Bound states of a waveguide link with two leads

← A → · ·
· B · · ·
· C D E ·
F G H I J
K · · L ·

A to L are unit squares. Each arrow continues its row or column to infinity. With hard walls, bound the eigenvalues λₙ of −∇² below the continuum.

Bounds are rounded outwards (lower ones down, upper ones up). Gaps and binding energies come from the printed numbers.

The leads are 1 wide, so the continuum's edge is π² = 9.869604. Cutting off the leads and separating these pieces, with Neumann conditions on all sides that aren't entirely wall, can only lower any level that lies below the edge:

piece | size | hard on | levels/π²
ABCG | 1×4 | bottom, top | 0 + (1/4)² = 1/16; 0 + (1/2)² = 1/4; 0 + (3/4)² = 9/16; too high: 0 + 1 = 1
DH | 1×2 | bottom, top | 0 + (1/2)² = 1/4; too high: 0 + 1 = 1
EI | 1×2 | top | 0 + (1/4)² = 1/16; 0 + (3/4)² = 9/16; too high: 1 + (1/4)² = 17/16
FK | 1×2 | left, bottom, top | (1/2)² + (1/2)² = 1/2; too high: (1/2)² + 1 = 5/4
J | 1×1 | right, bottom, top | too high: (1/2)² + 1 = 5/4
L | 1×1 | left, right, bottom | too high: 1 + (1/2)² = 5/4

With seven values below 1, at most seven levels lie there. Hard walls around CDEGHI (3×2, with 13/36 and 25/36) prove at least two.

Cut each lead off. A hard wall at the cut raises the levels. A Robin wall with the coefficient κ = √(t − ε), where t is that lead's threshold, can only lower any level that lies below the energy ε. With ε at the edge, finite elements (Lehmann–Goerisch from below, Ritz from above) bracket the count:

lead kept, in widths | Robin levels ≥ | hard levels ≤ | count | time
0 | 3.248, 5.655, 6.170, 8.627, 9.685, 10.30 | 3.249, 5.667, 8.629, 9.566, 10.24 | 4 to 5 | 0.4 s
1/2 | 3.248, 5.664, 7.568, 8.627, 9.688, 10.30 | 3.249, 5.666, 8.470, 8.632, 9.774, 10.35 | 5 | 0.5 s
3/2 | 3.248, 5.665, 7.904, 8.627, 9.693, 10.29 | 3.249, 5.666, 7.958, 8.630, 9.713, 10.32 | 5 | 0.6 s

Putting ε at each level gives the lower bounds below, and trial tails that decay at the rate κ give the upper ones. Binding is the edge minus the upper bound.

n | κ | lower | upper | binding/edge | gap/binding
1 | 2.572 | 3.24855 | 3.24857 | 67.1% | 0.00030%
2 | 2.05 | 5.66537 | 5.66544 | 42.6% | 0.0017%
3 | 1.392 | 7.93023 | 7.93082 | 19.6% | 0.030%
4 | 1.113 | 8.62849 | 8.62880 | 12.6% | 0.025%
5 | 0.4115 | 9.70004 | 9.70012 | 1.72% | 0.047%

So exactly five levels lie below the edge. The maps give the trial probabilities in percent (uncertified), with the sign of ψ, or ± where both signs matter.

n = 1, with under 1% in the leads:
 · <1  ·  ·  ·
 · <1  ·  ·  ·
 · 11 27 10  ·
<1 10 27 15 <1
<1  ·  · <1  ·

n = 2, with under 1% in the leads:
  ·  <1   ·   ·   ·
  ·  −1   ·   ·   ·
  · −19  ±6 +11   ·
 −2 −19  ±7 +31  +2
 <1   ·   ·  +2   ·

n = 3, with 22% in the leads:
  · +59   ·   ·   ·
  · +17   ·   ·   ·
  ·  +1  <1  <1   ·
 <1  −1  <1  <1  <1
 <1   ·   ·  <1   ·

n = 4, with under 1% in the leads:
  ·  <1   ·   ·   ·
  ·  <1   ·   ·   ·
  ·  ±2 −18  −4   ·
+18 +20  ±3 +21  +5
 +4   ·   ·  +5   ·

n = 5, with 4% in the leads:
  ·  −2   ·   ·   ·
  ·  +7   ·   ·   ·
  · +26  ±5  −3   ·
−18  −6  −5 +11  +4
 −5   ·   ·  +4   ·